Traces of powers of H for the XXZ model on a triangle

Each site has a spin ½ with Pauli matrices X, Y, Z, and a string is a product of these. From symmetries and four moments of the spectrum, bound the lowest eigenvalue E₀ of
  H = 3X₁X₂ + 3Y₁Y₂ + 3X₁X₃ + 3Y₁Y₃ + 3X₂X₃ + 3Y₂Y₃ − Z₁Z₂ − Z₁Z₃ − Z₂Z₃

Bounds are rounded outwards (lower ones down, upper ones up). Percentages come from the rounded numbers as printed.

Let τ be the trace divided by 8, which picks out the constant term. Then τ(H) = 0 and τ(H²) = 9 + 9 + 9 + 9 + 9 + 9 + 1 + 1 + 1 = 57. The commuting pairs give
  2(3X₁X₂)(3Y₁Y₂) = −18Z₁Z₂
  2(3X₁X₂)(3X₁X₃) = 18X₂X₃
  2(3X₁X₂)(3X₂X₃) = 18X₁X₃
  2(3X₁X₂)(−Z₁Z₂) = 6Y₁Y₂
  2(3Y₁Y₂)(3Y₁Y₃) = 18Y₂Y₃
  2(3Y₁Y₂)(3Y₂Y₃) = 18Y₁Y₃
  2(3Y₁Y₂)(−Z₁Z₂) = 6X₁X₂
  2(3X₁X₃)(3Y₁Y₃) = −18Z₁Z₃
  2(3X₁X₃)(3X₂X₃) = 18X₁X₂
  2(3X₁X₃)(−Z₁Z₃) = 6Y₁Y₃
  2(3Y₁Y₃)(3Y₂Y₃) = 18Y₁Y₂
  2(3Y₁Y₃)(−Z₁Z₃) = 6X₁X₃
  2(3X₂X₃)(3Y₂Y₃) = −18Z₂Z₃
  2(3X₂X₃)(−Z₂Z₃) = 6Y₂Y₃
  2(3Y₂Y₃)(−Z₂Z₃) = 6X₂X₃
  2(−Z₁Z₂)(−Z₁Z₃) = 2Z₂Z₃
  2(−Z₁Z₂)(−Z₂Z₃) = 2Z₁Z₃
  2(−Z₁Z₃)(−Z₂Z₃) = 2Z₁Z₂
so H² = 57 − 16Z₁Z₂ + 24X₂X₃ + 24X₁X₃ + 24Y₁Y₂ + 24Y₂Y₃ + 24Y₁Y₃ + 24X₁X₂ − 16Z₁Z₃ − 16Z₂Z₃. Pairing equal strings, τ(H³) = 3·24 + 3·24 + 3·24 + 3·24 + 3·24 + 3·24 + 16 + 16 + 16 = 480 and τ(H⁴) = 57² + 16² + 24² + 24² + 24² + 24² + 24² + 24² + 16² + 16² = 7473.

By Samuelson's inequality, a value taken by a fraction w of a list is within √(variance·(1/w − 1)) of its mean. With w = 1/8, E₀ ≥ −√(57·7) = −√399 ≥ −19.9750. But X₁X₂X₃ and Z₁Z₂Z₃ commute with H and anticommute with each other, so every level is at least double. Then w = 1/4 and E₀ ≥ −3√19 ≥ −13.0767.

The same inequality holds for the spectrum of (H − 9/2)². For (H − a)², the mean is τ(H²) + a² and the variance is τ(H⁴) − τ(H²)² − 4aτ(H³) + 4a²τ(H²). Here the mean is 57 + 81/4 = 309/4 and the variance is 7473 − 3249 − 8640 + 4617 = 201. So (E₀ − 9/2)² ≤ 309/4 + √(201·3) = 309/4 + 3√67, and E₀ ≥ −5.5899.

The best mixed state proportional to (H − b)² has as its energy the lower root of τ(H²)x² − τ(H³)x − τ(H²)². From 57x² − 480x − 3249 = 0, E₀ ≤ −4.4340. To do better, take the state (unnormalized, with Z = 1 on ↑):
  |↑↓↓⟩ − |↓↓↑⟩ on sites 1, 2 and 3, with ⟨X₁X₂⟩ = ⟨Y₁Y₂⟩ = ⟨Z₁Z₂⟩ = ⟨X₂X₃⟩ = ⟨Y₂Y₃⟩ = ⟨Z₂Z₃⟩ = 0, ⟨X₁X₃⟩ = ⟨Y₁Y₃⟩ = ⟨Z₁Z₃⟩ = −1
This gives ⟨H⟩ = 3·(−1) + 3·(−1) + 1 = −5.

Hence −5.5899 ≤ E₀ ≤ −5, a gap of 12% of the trial energy's depth below the spectrum's mean (at 0). Numerically (uncertified) E₀ ≈ −5.0000, so the lower bound has all of the slack.